A Schur complement for the Bose–Hubbard model on the complete graph of five sites

The bonds ⟨ij⟩ are 1–2, 1–3, 1–4, 1–5, 2–3, 2–4, 2–5, 3–4, 3–5, 4–5. N bosons have H = −Σ t(bᵢ†bⱼ + bⱼ†bᵢ) + Σ U nᵢ(nᵢ − 1)/2. Enclose the lowest eigenvalue E₀ for
  (a) N = 4; t = 1; U = 3
  (b) N = 4; t = 2; U = 1
  (c) N = 4; t = 1; U = 12

Bounds, including intermediate ones, are rounded outwards (lower ones down, upper ones up). Percentages come from the rounded numbers as printed.

(a) Use the symmetric wavefunction ψ of the N positions, labelled by the sites' occupations. A hop from a site with n bosons then carries a factor n. No off-diagonal element is positive, so by Perron–Frobenius some ground state is nonnegative and has every symmetry. Up to the site permutations (1 2 3 4 5) and (1 2), the amplitudes (with their weights) are ψ₁ on 40000 (5), ψ₂ on 31000 (80), ψ₃ on 22000 (60), ψ₄ on 21100 (360), ψ₅ on 11110 (120). The weight w counts the configurations that share an amplitude, times N!/Π nᵢ!. H is symmetric for the squared norm Σ wψ², and ⟨H⟩ = Σ wψ(Hψ)/Σ wψ². On the amplitudes, H acts as
  (Hψ)₁ = 18ψ₁ − 16ψ₂
  (Hψ)₂ = −ψ₁ + 6ψ₂ − 3ψ₃ − 9ψ₄
  (Hψ)₃ = −4ψ₂ + 6ψ₃ − 12ψ₄
  (Hψ)₄ = −2ψ₂ − 2ψ₃ − 5ψ₄ − 4ψ₅
  (Hψ)₅ = −12ψ₄ − 4ψ₅

Single out ψ₄, which has the lowest diagonal entry. Call its index a, and write Hₐₖ for the coefficient of ψₖ in (Hψ)ₐ. The block Q of the other amplitudes has no positive off-diagonal element. So for any positive vector u, it exceeds the diagonal matrix of the ratios dₖ = (Qu)ₖ/uₖ by a sum of squares. Eliminating those amplitudes then proves H ≥ E, if E is below every dₖ and Σₖ HₐₖHₖₐ/(dₖ − E) ≤ Hₐₐ − E. With u = (1, …, 1) the ratios are 2, 2, 2, −4, and E = −13.08 passes:
  18/(2 + 13.08) + 24/(2 + 13.08) + 48/(−4 + 13.08) ≤ 8.0715 ≤ −5 + 13.08 = 8.08.

With u = (4, 6, 7, 12) the ratios are −6, 11/6, 18/7, −4, and E = −13.05 passes:
  18/(11/6 + 13.05) + 24/(18/7 + 13.05) + 48/(−4 + 13.05) ≤ 8.0497 ≤ −5 + 13.05 = 8.05.

For an upper bound, ψ = (2, 4, 5, 7, 9) has Hψ = (−28, −56, −70, −89, −120) and ⟨H⟩ = (−280 − 17920 − 21000 − 224280 − 129600)/(20 + 1280 + 1500 + 17640 + 9720) = −9827/754 ≤ −13.0331. Second-order perturbation theory, Hₐₐ − Σₖ HₐₖHₖₐ/(Hₖₖ − Hₐₐ), gives −5 − 18/11 − 24/11 − 48 ≈ −56.818, provably too low.

Hence −13.05 ≤ E₀ ≤ −13.0331, a gap of 0.13% of the trial energy's depth below the best unsymmetrized configuration (at 0). Numerically (uncertified) E₀ ≈ −13.0418, so the upper bound has 51% of the slack.

(b) Now
  (Hψ)₁ = 6ψ₁ − 32ψ₂
  (Hψ)₂ = −2ψ₁ − 3ψ₂ − 6ψ₃ − 18ψ₄
  (Hψ)₃ = −8ψ₂ + 2ψ₃ − 24ψ₄
  (Hψ)₄ = −4ψ₂ − 4ψ₃ − 15ψ₄ − 8ψ₅
  (Hψ)₅ = −24ψ₄ − 8ψ₅

Single out ψ₄. With u = (1, …, 1) the ratios are −26, −11, −6, −8, and E = −30.88 passes:
  72/(−11 + 30.88) + 96/(−6 + 30.88) + 192/(−8 + 30.88) ≤ 15.8719 ≤ −15 + 30.88 = 15.88.

With u = (9, 10, 11, 12) the ratios are −266/9, −57/5, −58/11, −8, and E = −30.86 passes:
  72/(−57/5 + 30.86) + 96/(−58/11 + 30.86) + 192/(−8 + 30.86) ≤ 15.8508 ≤ −15 + 30.86 = 15.86.

For an upper bound, ψ = (6, 7, 8, 8, 8) has Hψ = (−188, −225, −232, −244, −256) and ⟨H⟩ = (−5640 − 126000 − 111360 − 702720 − 245760)/(180 + 3920 + 3840 + 23040 + 7680) ≤ −30.8194. Second-order perturbation theory gives −15 − 6 − 96/17 − 192/7 ≈ −54.076, provably too low.

Hence −30.86 ≤ E₀ ≤ −30.8194, a gap of 0.13% of the trial energy's depth below the best unsymmetrized configuration (at 0). Numerically E₀ ≈ −30.8450, so the upper bound has 63% of the slack.

(c) Now
  (Hψ)₁ = 72ψ₁ − 16ψ₂
  (Hψ)₂ = −ψ₁ + 33ψ₂ − 3ψ₃ − 9ψ₄
  (Hψ)₃ = −4ψ₂ + 24ψ₃ − 12ψ₄
  (Hψ)₄ = −2ψ₂ − 2ψ₃ + 4ψ₄ − 4ψ₅
  (Hψ)₅ = −12ψ₄ − 4ψ₅

Single out ψ₅. With u = (1, …, 1) the ratios are 56, 20, 8, 0, and E = −9.25 passes:
  48/(0 + 9.25) ≤ 5.1892 ≤ −4 + 9.25 = 5.25.

With u = (1, 1, 2, 3) the ratios are 56, −1, 4, 2, and E = −8.55 passes:
  48/(2 + 8.55) ≤ 4.5498 ≤ −4 + 8.55 = 4.55.

For an upper bound, ψ = (0, 1, 2, 5, 14) has Hψ = (−16, −18, −16, −42, −116) and ⟨H⟩ = (−1440 − 1920 − 75600 − 194880)/(80 + 240 + 9000 + 23520) = −6846/821 ≤ −8.3386. Second-order perturbation theory gives −4 − 6 = −10, provably too low.

Hence −8.55 ≤ E₀ ≤ −8.3386, a gap of 2.5% of the trial energy's depth below the best unsymmetrized configuration (at 0). Numerically E₀ ≈ −8.3454, so the lower bound has 97% of the slack.